Building a superpotential for the Debye-screened Cornell potential for charmonium, one function at a time

In the continuum in three dimensions, H = −0.625∇² + V(r), in GeV and GeV⁻¹, for two quarks of mass 1.6, with V(r) = −0.5e^(−0.1r)/r + 2(1 − e^(−0.1r)). Bound the lowest level E with ℓ = 0 and with ℓ = 1 by factorizing H. Errors are relative to the binding energy below V(∞) = 2.

Bounds are rounded outwards (lower ones down, upper ones up). Errors come from the printed numbers, unless stated otherwise.

For ℓ = 0 and any φ(r), let A = d/dr − 1/r + φ. On reduced radial functions H = 0.625A†A + L, where L = V + 0.625(φ′ + 2φ/r − φ²), so E ≥ inf L (Barta), as A†A ≥ 0. If the solution of Au = 0 has a finite norm and energy, it gives the upper bound ⟨L⟩. Maximizing inf L is a convex problem. Of 27 candidate terms, each step adds the one that does best and can be rounded and proved in interval arithmetic, with near ties going to the shorter formula. A few of the others, picked by rank, are compared with it, using unrounded and uncertified optima. The tables give each step's bounds, L at a few radii, and the time to round and prove the lower bound. Errors are measured from the middle of the node count's interval.

1. Alone, a constant leaves an error of 5.7%. Using 1/(5 + r) instead would make it 1.7 times as large, and using e^(−0.2r) instead would make it 1.9 times as large. With φ = 0.7, L = 0.875/r + 1.69375 − 0.5e^(−0.1r)/r − 2e^(−0.1r) ≥ 0.268, tightest at r ≈ 1.5. Here u = r exp(−0.7r).
2. Adding e^(−0.2r) removes 98% of the error. That gain would be 98% as large with r/√(25 + r²), 88% with r e^(−0.04r²) and under 1% with 1/r. With φ = 1.393 − 0.9766e^(−0.2r), L = 1.74125/r + 0.787219375 − 0.5e^(−0.1r)/r − 2e^(−0.1r) − 1.22075e^(−0.2r)/r + 1.82257975e^(−0.2r) − 0.596092225e^(−0.4r) ≥ 0.3594, tightest at r ≈ 1.1 and 3.7. Here u = r exp(−1.393r − 4.883e^(−0.2r)).
3. Adding r/√(1 + r²) removes 86% of the error. That gain would be 88% as large with 1/(2 + r), 82% with r/(4 + r²) and under 1% with 1/r. With φ = 1.365 − 0.964e^(−0.2r) + 0.02003r/√(1 + r²), φ′ = 0.1928e^(−0.2r) + 0.02003/(1 + r²)^(3/2) and L ≥ 0.36081, tightest at r ≈ 1.2 and 3.1.

A validated node count gives 0.36103393 < E < 0.36103394.
step | lower | error | upper | error | L(0.3) | L(0.96) | L(1.8) | L(2.9) | L(5) | time
1 | 0.268 | 5.7% | 0.376 | 0.91% | 1.052 | 0.315 | 0.277 | 0.370 | 0.595 | 8 ms
2 | 0.3594 | 0.10% | 0.3610400 | 0.00037% | 0.3886 | 0.3596 | 0.3603 | 0.3600 | 0.3618 | 30 ms
3 | 0.36081 | 0.014% | 0.3610350 | 0.000065% | 0.36099 | 0.36090 | 0.36095 | 0.36083 | 0.36514 | 70 ms

Refitting without one term multiplies the final unrounded error by 390 (a constant), 280 (e^(−0.2r)) and 7.4 (r/√(1 + r²)). At step 3 the dual optimum (uncertified), the lowest-energy distribution that these terms can't rule out, puts probabilities 0.030, 0.563 and 0.407 at r ≈ 0.260, 1.21 and 3.05. Its ⟨r⟩ ≈ 1.93 and ⟨V⟩ ≈ 0.0323 compare with the true 1.93 and 0.0317.

For ℓ = 1, L = V + 0.625(φ′ + 4φ/r − φ²).

1. Alone, a constant leaves an error of 5.7%. Using 1/(10 + r) instead would make it 1.5 times as large, and using e^(−0.1r) instead would make it 1.6 times as large. With φ = 0.7, L = 1.75/r + 1.69375 − 0.5e^(−0.1r)/r − 2e^(−0.1r) ≥ 0.671, tightest at r ≈ 2.9. Here u = r² exp(−0.7r).
2. Adding e^(−0.2r) removes 99% of the error. That gain would be 97% as large with r/(100 + r²). With φ = 1.227 − 1.0077e^(−0.2r), L = 3.0675/r + 1.059044375 − 0.5e^(−0.1r)/r − 2e^(−0.1r) − 2.51925e^(−0.2r)/r + 1.671522375e^(−0.2r) − 0.63466205625e^(−0.4r) ≥ 0.74141, tightest at r ≈ 1.7 and 4.0. Here u = r² exp(−1.227r − 5.0385e^(−0.2r)).
3. Adding r e^(−0.25r²) removes 57% of the error. That gain would be 70% as large with r/√(25 + r²). With φ = 1.238 − 1.0312e^(−0.2r) + 0.0062r e^(−0.25r²), φ′ = 0.20624e^(−0.2r) + 0.0031(2 − r²)e^(−0.25r²) and L ≥ 0.74188, tightest at r ≈ 2.5 and 4.4.

A validated node count gives 0.74222775 < E < 0.74222776.
step | lower | error | upper | error | L(0.9) | L(2.1) | L(3.2) | L(4.6) | L(7) | time
1 | 0.671 | 5.7% | 0.757 | 1.2% | 1.303 | 0.713 | 0.675 | 0.743 | 0.915 | 5 ms
2 | 0.74141 | 0.065% | 0.742239 | 0.00089% | 0.74710 | 0.74165 | 0.74168 | 0.74179 | 0.7535 | 20 ms
3 | 0.74188 | 0.028% | 0.7422325 | 0.00038% | 0.74208 | 0.74197 | 0.74198 | 0.74190 | 0.74967 | 50 ms

At step 3 the dual optimum (uncertified), the lowest-energy distribution that these terms can't rule out, puts probabilities 0.052, 0.461 and 0.487 at r ≈ 0.988, 2.48 and 4.42. Its ⟨r⟩ ≈ 3.35 and ⟨V⟩ ≈ 0.428 compare with the true 3.36 and 0.427.

These factorizations alone put the excitation energy between 0.38084 and 0.38143.